Bounds on ground-state correlations in the Hubbard model on the triangular lattice at n = 3/8

Spin-½ electrons move on an infinite two-dimensional lattice. The bond vectors, in the lattice basis, are (1,0), (0,1), (1,1). Each site has six bonds.

  H = −Σ_bonds t T_ij + Σ_sites U d_i,

with T_ij = Σ_σ (c†_iσ c_jσ + h.c.), n_i = n_i↑ + n_i↓ and d_i = n_i↑ n_i↓. Here t = 1 and U = 16. There are n = 3/8 electrons per site, and e is the ground-state energy per site. What can be proved about ⟨d(00)⟩ and ⟨T(00,01)⟩ and about other local means, in any ground state averaged over the translations and point symmetries of H? Sites are named by position, so 10 is the site at (1,0).

Bounds and proved ranges are rounded outwards (lower ends down, upper ends up), and a tiny safety margin can shift even round values. Percentages and ratios come from the printed numbers.

Averaging also over spin rotations changes none of the means bounded here. The state's expectation values (moments) have the given density, and obey four more kinds of constraint. Minimizing and maximizing a mean over all symmetric moments that do so is a semidefinite program, whose dual certifies the range.

Positivity: ⟨O†O⟩ ≥ 0 for every O on one bond, and for all linear combinations of the following. Operators are taken from windows: those of radius 0 to 3, counted in bonds, around the sites 00 01 10 11 hold 4, 14, 30 and 52 sites. The largest supplies c_i; b_i. That of radius 0 supplies S_i; {n_i, n_i²}; c_i c_i; c†_i c_j; c_i c_j; ñ_i c_j; S_i c_j; c†_i c_j c_j; S_i S_j; S_i c_l; ñ_i c_l; S_i b_j. Here a pair i, j is a bond; l is two bonds from i; ñ_i = n_i − 1; b_iσ = (2n_i,−σ − 1)c_iσ; S is the spin. Adjoints and all spin components are included. Positivity is also imposed for all O on the sites 00 01 10 11. These involve 694 moments and give e ≥ −1.435.

Energy: a ground state lies below every trial state. Uncorrelated sites, filled at random so as to minimize just the on-site terms, have energy 0. A Hartree–Fock state in a quadrupled cell (local spins up to 0.15, hardly any net spin) gives e ≤ −1.049. Separate strips holding 5/6 of the bonds, in matrix-product states of bond dimension 120, give e ≤ −1.190. So the moments' energy is held below −1.190.

Stationarity: ⟨[H, O]⟩ = 0 for every number-conserving O. A search among O of low degree gave seven independent equations with no new moments, raising the bound to −1.431. An example follows. We write P_ij = c†_i↑ c†_i↓ c_j↓ c_j↑ + h.c., X_ij = Σ_σ (c†_iσ c_jσ + h.c.) n_i,−σ, Y_ij = Σ_σ (c†_iσ c_jσ + h.c.)(n_i,−σ − n_j,−σ)², S_ij = ½ c†_i σ c_j + h.c. (σ being the Pauli matrices) and R_kij = c†_k↑ c†_k↓ (c_i↓ c_j↑ + c_j↓ c_i↑) + h.c.
O = Σ_σ n_i,−σ c†_iσ c_jσ − h.c., with i = 21, j = 11, gives after merging equivalent terms
  4⟨d(11)⟩ − ⟨n(11) n(21)⟩ + 4⟨S(11)·S(21)⟩ + 2⟨P(11,21)⟩ + 2⟨X(11,21)⟩ + 8⟨Y(11,21)⟩ + 2⟨X(12,21)⟩ + ⟨X(01,21)⟩ − ⟨n(11) T(21,22)⟩ + 4⟨S(11)·S(21,22)⟩ + 2⟨R(11,21,22)⟩ − ⟨n(21) T(11,20)⟩ + 4⟨S(21)·S(11,20)⟩ + 2⟨R(21,11,20)⟩ − 0.5⟨n(21) T(11,31)⟩ + 2⟨S(21)·S(11,31)⟩ + ⟨R(21,11,31)⟩ = 0.
Without stationarity, the moments found at the lowest and highest ⟨d(00)⟩ make it −0.45 and 1.11.

Stability: the state is a ground state of H − μN for some chemical potential μ, so ⟨O†[H − μN, O]⟩ ≥ 0. This is imposed for linear combinations of one-site operators from the window of radius 0. Since μ is unknown, they have to conserve N. For Hermitian O it is the sum rule ⟨[O, [H, O]]⟩ ≥ 0:
  O = d(00) gives 6⟨X(00,01)⟩ ≥ 0;
  O = n(00) gives 6⟨T(00,01)⟩ ≥ 0.

The table has the proved ranges as constraints are added, and then as some are weakened again.
constraints | ⟨d(00)⟩ | ⟨T(00,01)⟩ | seconds
single bonds and energy | 0.0000 to 0.0663 | 0.396 to 0.751 | <0.1
positivity and energy | 0.0000 to 0.0255 | 0.396 to 0.533 | 11
+ stationarity | 0.0000 to 0.0191 | 0.396 to 0.503 | 12
+ stability | 0.0000 to 0.0191 | 0.396 to 0.503 | 12
all four, with the mean-field ceiling −1.049 | 0.0000 to 0.0266 | 0.349 to 0.503 | 11
no energy ceiling | 0.0000 to 0.1876 | −0.001 to 0.503 | 9
no energy ceiling and no stability | 0.0000 to 0.1876 | −0.316 to 0.503 | 11
For ⟨d(00)⟩, stationarity narrows the range by 25%. With no ceiling it is 9.8 times as wide. For ⟨T(00,01)⟩, stationarity narrows the range by 22%. With no ceiling it is 4.7 times as wide, and there stability cuts 38% of the range.

With all constraints, the proved ranges are these, beside uncertified values.
mean | bonds apart | proved range | best trial state | mean field
⟨d(00)⟩ | 0 | 0.0000 to 0.0191 | 0.0047 | 0.0123
⟨T(00,01)⟩ | 1 | 0.396 to 0.503 | 0.422 | 0.415
⟨T(01,10)⟩ | 2 | −0.013 to 0.308 | 0.140 | 0.100
⟨S(00)·S(01)⟩ | 1 | −0.082 to 0.038 | −0.030 | −0.006
⟨S(01)·S(10)⟩ | 2 | −0.157 to 0.058 | −0.006 | −0.008
⟨n(00) n(01)⟩ | 1 | 0.052 to 0.198 | 0.113 | 0.109
⟨n(01) n(10)⟩ | 2 | 0.019 to 0.285 | 0.137 | 0.138
⟨P(00,01)⟩ | 1 | −0.013 to 0.032 | 0.005 | 0.011

The sign of the spin correlation is left open for ⟨S(00)·S(01)⟩ and ⟨S(01)·S(10)⟩. The ranges exclude none of the mean-field values. The energy itself is known to 20% of the 1.190 gained over the uncorrelated sites: −1.431 ≤ e ≤ −1.190.